Grand potential of free fermions on a three-dimensional net with coordination 3 and 5 at T = 1/2

The infinite net has sites A, B, C and D in each cell (r₁,r₂,r₃). The bonds are A–B(0,−1,0), A–C, A–C(0,0,−1), B–D, B–D(0,0,−1), C–C(1,0,0), C–D, D–D(1,0,0) and their translates, where a bare letter means cell 0. Spinless fermions hop with the one-particle matrix h, whose elements are −1 on every bond, with site energies 0 on A, B and 2 on C, D measured from the chemical potential. With Boltzmann's constant 1, bound W = 1/2 − T ln 2 − Ω, where Ω is the grand potential per site.

Bounds are rounded outwards (lower ones down, upper ones up), and the gaps between them come from the printed numbers.

Over h's eigenvalues ε, Ω = ⟨ε⟩/2 − T⟨ln 2cosh(ε/2T)⟩. So W is the mean of g(x) = (1/2) ln cosh(√x) over the spectrum of x = h². As a sum of T ln(1 + x/ν²) over Matsubara frequencies ν, g has derivatives of alternating sign. The absolute entries of h map the site weights (1, 1, 2, 2) to (5, 5, 12, 12), at most 6 times as much, so x ≤ 36.

Summing the squares in a row of hᵏ gives the diagonal of h²ᵏ.
At A and B, h²: 3×1² = 3; h⁴: 3² + 2×2² + 10×1² = 27; h⁶: 2×11² + 5² + 7×4² + 13×2² + 18×1² = 449; h⁸: 2×40² + 27² + 2×26² + 4×25² + 4×14² + 4×12² + 4×8² + 4×6² + 20×4² + 4×3² + 24×2² + 18×1² = 10011.
At C and D, h²: 2² + 5×1² = 9; h⁴: 9² + 3×4² + 4×2² + 12×1² = 157; h⁶: 34² + 23² + 2×22² + 2×12² + 2×11² + 2×6² + 8×4² + 2×3² + 13×2² + 16×1² = 3469; h⁸: 157² + 112² + 2×104² + 2×76² + 4×40² + 4×26² + 4×25² + 2×24² + 2×14² + 10×12² + 3×8² + 8×6² + 14×4² + 8×3² + 18×2² + 16×1² = 85829.

For k = 0, 1, …, the moments mₖ = ⟨xᵏ⟩ begin 1, 6, 92, 1959, 47920, 1257441, 34390385, 966824368. The means of (36 − x)xᵏ begin 30, 124, 1353, 22604, 467679, 10877491.

A Gauss, Radau or Lobatto rule replaces the spectrum by a few weighted nodes with the same moments up to order K, fixing none, one or both ends of x's range as nodes. The others are the roots of a polynomial that is orthogonal under the weight which vanishes at those ends. The rule integrates a Hermite interpolant of g, whose remainder has one sign, so rules with a node at 0 give lower bounds and the others upper bounds.
K = 1: Lobatto gives (5/6) g(0) + (1/6) g(36), so W ≥ 0.442.
   Gauss gives g(6), so W ≤ 0.882.
K = 2: Radau gives (14/23) g(0) + (9/23) g(46/3), so W ≥ 0.630.
   Radau gives (225/239) g(62/15) + (14/239) g(36) ≈ 0.6387 + 0.1554, so W ≤ 0.795.
K = 3: Lobatto gives 0.5177 g(0) + 0.45297 g(1353/124) + 0.029376 g(36) ≈ 0 + 0.591 + 0.078, so W ≥ 0.669.
   Gauss, from the roots of 8x² − 201x + 470, gives 0.8297 g(2.609) + 0.1703 g(22.52) ≈ 0.399 + 0.345, so W ≤ 0.744.
K = 4: Radau, from the roots of 3290x² − 107292x + 570959, gives 0.4026 g(0) + 0.4933 g(6.697) + 0.10405 g(25.915) ≈ 0 + 0.4687 + 0.2288, so W ≥ 0.697.
   Radau, from the roots of 25214x² − 510348x + 972287, gives 0.7746 g(2.129) + 0.2103 g(18.11) + 0.01505 g(36) ≈ 0.317 + 0.375 + 0.040, so W ≤ 0.732.
K = 5: Lobatto, from the roots of 972287x² − 27408984x + 121828871, gives 0.3583 g(0) + 0.5048 g(5.529) + 0.1289 g(22.66) + 0.008017 g(36) ≈ 0 + 0.421 + 0.262 + 0.021, so W ≥ 0.704.
   Gauss, from the roots of 76629x³ − 3146122x² + 29557665x − 38018977, gives 0.67385 g(1.524) + 0.25432 g(11.69) + 0.071829 g(27.84) ≈ 0.210 + 0.347 + 0.165, so W ≤ 0.722.

Gaps are relative to the last row's midpoint, W ≈ 0.714, and some odd K are skipped.
K | W ≥ | W ≤ | gap/W
6 | 0.7099 | 0.7185 | 1.2%
7 | 0.7117 | 0.7162 | 0.63%
8 | 0.7131 | 0.7155 | 0.34%
10 | 0.71391 | 0.71458 | 0.094%
12 | 0.71412 | 0.71432 | 0.028%
14 | 0.714186 | 0.714246 | 0.0084%
These rules and 14 exact moments took 0.5 s. The high-temperature series begins 3/2 − 23/6 + 653/30 − 10183/63 ≈ −142.2, with growing terms. Over a range of T, K = 8 gives:
T | W ≥ | W ≤
2 | 0.329848 | 0.329849
1 | 0.527249 | 0.527287
1/2 | 0.7131 | 0.7155
1/4 | 0.838 | 0.855
1/8 | 0.905 | 0.939

The derivatives of ½√x tanh(√x/2T) and of √x alternate too. At K = 14, the first gives the energy −0.44972 ≤ ⟨H − μN⟩ ≤ −0.44922 per site, hence for the entropy s = (⟨H − μN⟩ − Ω)/T, 0.2220 ≤ s ≤ 0.2232. The second gives −0.515 ≤ Ω ≤ −0.494 at T = 0.